Free energy of the Ising antiferromagnet on a two-dimensional net with coordination 3, 4 and 5

The infinite net has sites A, B and C in each cell (x,y). The bonds are A–B, A–C, A–C(1,0), A–C(0,−1), B–C, B–C(1,0) and their translates, where a bare letter means cell 0. Each site has a spin + or −, and δᵢⱼ is 1 for equal spins and 0 otherwise. The Boltzmann weight has a factor (2/3)^δᵢⱼ for each bond. Up to a shift of the energy's zero, that is H = −ΣJσᵢσⱼ with βJ = −0.203. Z sums these weights on a box of N sites with free boundaries. Bound p = lim (ln Z)/N, which is −βf per site.

Bounds are rounded outwards (lower ones down, upper ones up). Gaps and percentages come from the printed numbers.

The best product state found is uniform. By Gibbs–Bogoliubov, p is at least any state's entropy plus its mean log weight, here ln 2 + ln(2/3), so p ≥ 0.2876.

Order the sites by y, then x, then letter, and write the weight as a product of one factor W per site, which depends on that site and on a few earlier ones, its shield. Summing over the last site turns its W into a number R(shield), and so on backwards, so each site multiplies Z by between min R and max R. Moving a positive factor from some sites in one W to their translates in another leaves p unchanged, and can make R more even. Each site is numbered 0, and its shield 1, 2, … is the first k of its list, but always includes those before the semicolon, with which it interacts.
A: C(0,−1); A(−1,0), B(−1,0), C(1,−1), C(2,−1), C(−1,0), C(3,−1), C(−2,0), C(4,−1), C(−3,0), C(5,−1)
B: A; A(−1,0), B(−1,0), C(1,−1), C(2,−1), C(−1,0), C(3,−1), C(−2,0), C(4,−1), C(−3,0), C(5,−1)
C: B, A, B(−1,0), A(−1,0); C(−1,0), C(−2,0), C(1,−1), C(2,−1), C(−3,0), C(3,−1), C(−4,0)
Shield states are listed up to reversing all spins.

With nothing moved, only the sites that interact with site 0 matter.
A: W = (2/3)^δ₀₁, and R = 2/3 + 1 = 5/3 always.
B: W = (2/3)^δ₀₁, and R = 2/3 + 1 = 5/3 always.
C: W = (2/3)^(δ₀₁ + δ₀₂ + δ₀₃ + δ₀₄), so R(++++) = 16/81 + 1 = 97/81, R(++−−) = R(+−+−) = R(+−−+) = 2×4/9 = 8/9, and otherwise R = 26/27.
Hence 5/3 × 5/3 × 8/9 ≤ e^(3p) ≤ 5/3 × 5/3 × 97/81, and 0.301 ≤ p ≤ 0.401.

At k = 2, move factors from 1,2 of B to 0,2 of A; 1,2 of C to 0,1 of B; 1,4 of C to 0,2 of B and 3,4 of C to 0,1 of B.
A: W = (2/3)^δ₀₁ · (43/44)^δ₀₂, so R(++) = 43/66 + 1 = 109/66, R(+−) = 2/3 + 43/44 = 217/132.
B: W = (2/3)^δ₀₁ · (44/43)^δ₁₂ · (13/12)^(2δ₀₁) · (7/6)^δ₀₂, so R(++) = 0.934 + 1.023 = 1.957, R(+−) = 0.782 + 1.167 = 1.949.
C: W = (2/3)^(δ₀₁ + δ₀₂ + δ₀₃ + δ₀₄) · (12/13)^(δ₁₂ + δ₃₄) · (6/7)^δ₁₄, so R(++++) = 0.1443 + 0.7303 = 0.8746, R(+++−) = R(+−+−) = R(+−−−) = 0.2735 + 0.6154 = 0.8889, R(++−+) = R(+−++) = R(+−−+) = 0.2344 + 0.5275 = 0.7619, R(++−−) = 2×0.3787 = 0.7574.
Hence, rounding outwards, 217/132 × 1.949 × 0.7573 ≤ e^(3p) ≤ 109/66 × 1.958 × 0.8889, and 0.295 ≤ p ≤ 0.352.

At k = 3, move factors from 1,2 of B to 0,2 of A; 2,3 of C to 0,3 of A; 2,4 of C to 0,2 of A; 1,2 of C to 0,1 of B; 1,3 of C to 0,3 of B; 1,4 of C to 0,2 of B and 3,4 of C to 0,1 of B.
A: W = (2/3)^δ₀₁ · (68/69)^δ₀₂ · (14/13)^(δ₀₂ + δ₀₃), so R(+++) = 0.762 + 1 = 1.762, R(++−) = 0.7075 + 1.0769 ≈ 1.784, R(+−+) = 0.718 + 1.061 = 1.779, R(+−−) = 0.667 + 1.143 = 1.810.
B: W = (2/3)^δ₀₁ · (69/68)^δ₁₂ · (14/13)^(2δ₀₁ + δ₀₂ + δ₀₃), so R(+++) = 0.910 + 1.015 = 1.925, R(++−) = 0.845 + 1.093 = 1.938, R(+−+) = 0.833 + 1.077 = 1.910, R(+−−) = 0.773 + 1.160 = 1.933.
C: W = (2/3)^(δ₀₁ + δ₀₂ + δ₀₃ + δ₀₄) · (13/14)^(δ₁₂ + δ₁₃ + δ₁₄ + δ₂₃ + δ₂₄ + δ₃₄), so R(++++) = 0.12663 + 0.64105 ≈ 0.7677, R(++−−) = R(+−+−) = R(+−−+) = 2×0.3832 = 0.7664, and otherwise R = 0.7710.
Hence, rounding outwards, 1.761 × 1.909 × 0.7664 ≤ e^(3p) ≤ 1.810 × 1.938 × 0.7711, and 0.315 ≤ p ≤ 0.332.

Next, arbitrary moved factors are optimized for each side separately, the lower one by a local search. The upper bound is then the Markov entropy decomposition, which replaces the entropy per site by that of a site given its shield. Gaps are relative to Δ = p − 0.2877, the gain over uniformly random states, which is 0.0360 at the midpoint of the best bounds.
k | shield states | p ≥ | p ≤ | gap/Δ | time
1 | 10 | 0.301 | 0.345 | 122% | 0.06 s
2 | 12 | 0.310 | 0.337 | 75% | 0.07 s
3 | 16 | 0.3217 | 0.3256 | 11% | 0.07 s
4 | 24 | 0.32331 | 0.32408 | 2.1% | 0.07 s
5 | 48 | 0.32361 | 0.32378 | 0.47% | 0.08 s
7 | 192 | 0.323687 | 0.323701 | 0.039% | 0.1 s
9 | 768 | 0.32369355 | 0.32369447 | 0.0026% | 0.6 s
11 | 3,072 | 0.323693975 | 0.323694043 | 0.00019% | 7 s

Adding B(−1,0) for A and B(−1,0) for B at k = 3 divides the gap by 6.9, while adding A(−1,0) for A and A(−1,0) for B at k = 2 removes 39% of it. The Bethe approximation, 0.3285, lies 13% of Δ above the best upper bound. At k = 7, the upper bound is 0.401 with nothing moved, no better with one-site factors, 0.324316 with pairs, no better with triples and 0.323701 with four-site factors, as with all factors.

The local distribution that attains the k = 11 upper bound has, uncertified, ⟨δᵢⱼ⟩ = 0.417, against 0.500 in the product state. With the weight (2/3)^(δᵢⱼ) changed to w^(δᵢⱼ), the bounds on p are these.
w | product state ≥ | k = 7 ≥ | k = 7 ≤
1/3 | −0.244 | −0.1856 | −0.1796
1/2 | 0.005 | 0.09678 | 0.09715
3/5 | 0.182 | 0.237676 | 0.237732
2/3 | 0.287 | 0.323687 | 0.323701
3/4 | 0.405 | 0.4242778 | 0.4242792
4/5 | 0.470 | 0.48156213 | 0.48156237
7/8 | 0.559 | 0.56387918 | 0.56387919